A particle in a convex hexagon

The vertices are A(0, 0), B(4, 0), C(7, 2), D(6, 5), E(1, 3) and F(0, 2). Bound the lowest eigenvalue λ of the continuum −∇² with hard walls.

Bounds are rounded outwards (lower ones down, upper ones up), and mean energies are rounded up. Gaps and errors come from the printed bounds.

Each side has a linear function d that vanishes on it, and a point's distance from it is d/|∇d|.

side | function | length | value at (4, 2) | length/distance
AB | d₁ = y | 4 | 2 | 2
BC | d₂ = 3y + 8 − 2x | √13 | 6 | 13/6
CD | d₃ = 23 − 3x − y | √10 | 9 | 10/9
DE | d₄ = 2x + 13 − 5y | √29 | 11 | 29/11
EF | d₅ = x + 2 − y | √2 | 4 | 1/2
FA | d₆ = x | 2 | 4 | 1/2

The area is S = 23, the perimeter P = 19.567, and the last column adds up to Q = 8.9141. As 2d₁ + d₂ + d₄ = 21, the inradius is R ≤ 21/(2 + √13 + √29) ≤ 1.911. With j = 2.4048255… the first zero of J₀, the classical inequalities for convex regions give:

name | inequality | bound
Hersch | λ ≥ (π/2R)² | 0.6756
Makai | λ ≥ (πP/4S)² | 0.4464
Faber–Krahn | λ ≥ πj²/S | 0.7899
Pólya–Szegő | λ ≤ j²Q/2S | 1.121
Pólya | λ ≤ (πP/2S)² | 1.786

Next, |∇ψ|² = (1/10)(∂xψ − 3∂yψ)² + (1/10)(3∂xψ + ∂yψ)². The longest chords in these directions are (21/17)×(1, −3) (between B and (47/17, 63/17)) and (23/10)×(3, 1) (between A and (69/10, 23/10)). On a chord t×v, the squared derivative along v costs at least π²/t², so λ ≥ π²(289/4410 + 10/529) ≥ 0.8333.

Barta's bound is the infimum of −∇²φ/φ for a positive φ. With φ = d₁^0.5 d₂^0.5 d₃^0.9 d₄^0.9 d₅^0.1 d₆^0.7 that ratio is

0.25/d₁² + 3.25/d₂² + 0.9/d₃² + 2.61/d₄² + 0.18/d₅² + 0.21/d₆² − 1.5/(d₁d₂) + 0.9/(d₁d₃) + 4.5/(d₁d₄) + 0.1/(d₁d₅) − 2.7/(d₂d₃) + 17.1/(d₂d₄) + 0.5/(d₂d₅) + 1.4/(d₂d₆) + 1.62/(d₃d₄) + 0.36/(d₃d₅) + 3.78/(d₃d₆) − 1.26/(d₄d₅) − 2.52/(d₄d₆) − 0.14/(d₅d₆).

Exact Bernstein coefficients on 12 triangles show it to be at least 0.658. At (3.5, 2.2), where d = (2.2, 7.6, 10.3, 9, 3.3, 3.5), it is 0.6598. This bound is below Faber–Krahn's.

Crouzeix–Raviart elements prove λ₂ ≥ 1.73, so Temple's bound is mean − variance/(1.73 − mean). The trial states are d₁d₂d₃d₄d₅d₆ times a polynomial. The mean energy and variance below belong to the polynomial that is best for Temple, and Rayleigh's upper bound has its own.

degree | terms | mean | variance | Temple | Rayleigh | gap/Rayleigh | time
0 | 1 | 1.071 | 0.3766 | 0.499 | 1.071 | 53% | 5 ms
1 | 3 | 1.079 | 0.373 | 0.506 | 1.040 | 51% | 5 ms
2 | 6 | 1.140 | 0.249 | 0.717 | 1.017 | 29% | 6 ms
4 | 15 | 1.217 | 0.189 | 0.848 | 1.002 | 15% | 10 ms
6 | 28 | 1.2094 | 0.16886 | 0.8850 | 0.9969 | 11% | 20 ms
8 | 45 | 1.201645 | 0.154832 | 0.9085 | 0.9956 | 8.7% | 30 ms

Lehmann–Goerisch with 711 quintic finite-element functions gives 0.9944568 ≤ λ ≤ 0.9944576. Measured from the latter, Temple's error at degree 8 is about 75 times Rayleigh's. At E, with 156.8°, ψ grows as r^1.15, but these polynomials as r².